Quantum bond vibrations in an acyclic C₁₃H₁₅⁺ skeleton

In a Su–Schrieffer–Heeger model without Coulomb terms, 12 π electrons in all, each of spin ½, move on 13 carbon atoms, bonded along 1–2–3–4–5–6–7–8–9, 2–13, 4–11–12, 5–10. The one-electron matrix h has −t on each of the 12 bonds, and each t is the coordinate of its own untruncated oscillator, with the potential (t − 1)²/κ and the quantum ω. In units of an unstrained bond's hopping, κ = 0.5 and ω = 0.1. Enclose the ground energy E, counted from the free oscillators' zero-point energy.

Bounds are rounded outwards (lower ones down, upper ones up), and both terms of a bond's energy are rounded so as to lower it. The tables' gaps come from the printed numbers.

At t = 1, det(x + h) = x(x¹² − 12x¹⁰ + 52x⁸ − 100x⁶ + 83x⁴ − 24x² + 2). The occupied Hückel levels are −2.193, −1.767, −1.516, −1.150, −0.556, −0.377, which before rounding give −15.115. A Lewis structure that doubles 2–13, 3–4, 5–10, 6–7, 8–9, 11–12, at t = 1.5, gives E ≤ −6·2.5 = −15.

At any geometry the electrons' energy is at least −tr|X| − μ, with X = h − μ, and tr|X| ≤ tr(A + XA⁻¹X)/2 for every matrix A > 0. That is quadratic in the t's, so H lies above a set of softened harmonic oscillators. For μ = 0 and a diagonal A, each atom adds −A/2. A bond gains −ct², with c the mean of 1/A on its two atoms, and its ground energy is −c/(1 − κc) + (ω/2)(√(1 − κc) − 1).
A = 1.9, as in McClelland's bound, gives E ≥ −13·0.95 − 12(0.7143 + 0.0071) = −21.0068. Better, take A = 1.4 on the five atoms with one bond, 1.9 on the five atoms with two bonds and 2.3 on the three atoms with three bonds:
two bonds of type 1–2: c = 165/266, 1 − κc = 367/532, energy −0.8992 − 0.0085
three bonds of type 1–3: c = 185/322, 1 − κc = 459/644, energy −0.8062 − 0.0078
two bonds of type 2–2: c = 10/19, 1 − κc = 14/19, energy −0.7143 − 0.0071
four bonds of type 2–3: c = 210/437, 1 − κc = 332/437, energy −0.6326 − 0.0065
one bond of type 3–3: c = 10/23, 1 − κc = 18/23, energy −0.5556 − 0.0058
So E ≥ −(5·1.4 + 5·1.9 + 3·2.3)/2 − 2·0.9077 − 3·0.814 − 2·0.7214 − 4·0.6391 − 1·0.5614 = −20.518.

From above, relaxing the bonds to t = 1 + κp, with p the bond order, moves the levels to −2.80, −2.31, −1.99, −1.60, −0.88, −0.63, at an elastic cost of 2.675. From the unrounded levels, that determinant gives E ≤ −17.744, and mixing in states with one phonon and one electron–hole pair gives E ≤ −17.771 (20 ms). The unrounded levels' HOMO–LUMO gap goes from 0.377 to 0.629. The tables give upper minus lower bound relative to the upper bound's gain over Hückel, here 2.656. The choice A = |X|, with μ at the Fermi level, makes the inequality exact at one geometry. At the relaxed one its diagonal is 1.03, 2.18, 1.57, 1.98, 2.07, 1.67, 1.70, 1.82, 1.33, 1.21, 1.79, 1.35, 1.03. The first two rows are worked above, and each later bound is a separate certificate with a full matrix A.
A | E ≥ | gap
a number | −21.0068 | 122%
by number of bonds | −20.518 | 103%
|X| with every t ≈ 1.31 | no bound: the oscillators are unstable | undefined
|X| at the relaxed geometry | −17.917 | 5.5%
optimized (30 ms) | −17.909 | 5.2%

At the relaxed geometry the comparison potential touches the true one and is convex, so for classical nuclei that geometry is the global minimum (to 10⁻⁶ in energy). The optimized A leaves frequencies of 0.39, 0.64, 0.67, 0.68, 0.71, 0.73, 0.75, 0.81, 0.85, 0.86, 0.87, 0.88 times ω. Against the determinant it loses 0.165, 3.7% of that in the potential's minimum and 96.3% in zero-point energy, while the phonon admixture gains 0.027. Uncertified:
bonds | Hückel p | relaxed t | mean t in the lower bound
1–2, 2–13 | 0.64 | 1.33 | 1.32
2–3 | 0.42 | 1.18 | 1.19
3–4 | 0.75 | 1.40 | 1.39
4–5 | 0.38 | 1.17 | 1.18
4–11 | 0.43 | 1.19 | 1.19
5–6 | 0.44 | 1.19 | 1.20
5–10 | 0.80 | 1.43 | 1.41
6–7 | 0.80 | 1.42 | 1.41
7–8 | 0.48 | 1.20 | 1.21
8–9 | 0.87 | 1.46 | 1.45
11–12 | 0.89 | 1.46 | 1.46

one change | range of relaxed t | E ≥, relaxed A | E ≥, optimized A | E ≤ | gap
ω = 0.03 | as above | −17.797 | −17.796 | −17.753 | 1.6%
ω = 0.3 | as above | −18.261 | −18.210 | −17.819 | 14%
ω = 0.5 | as above | −18.605 | −18.488 | −17.860 | 23%
ω = 1 | as above | −19.465 | −19.129 | −17.943 | 42%
κ = 0.1 | 1.04 to 1.09 | −15.674 | −15.673 | −15.640 | 6.3%
κ = 0.2 | 1.07 to 1.18 | −16.232 | −16.231 | −16.168 | 6.0%
κ = 0.3 | 1.11 to 1.27 | −16.792 | −16.789 | −16.700 | 5.6%
κ = 1.2 | 1.35 to 2.14 | unstable | −21.898 | −21.611 | 4.4%
κ = 1.5 | 1.41 to 2.44 | unstable | −23.643 | −23.291 | 4.3%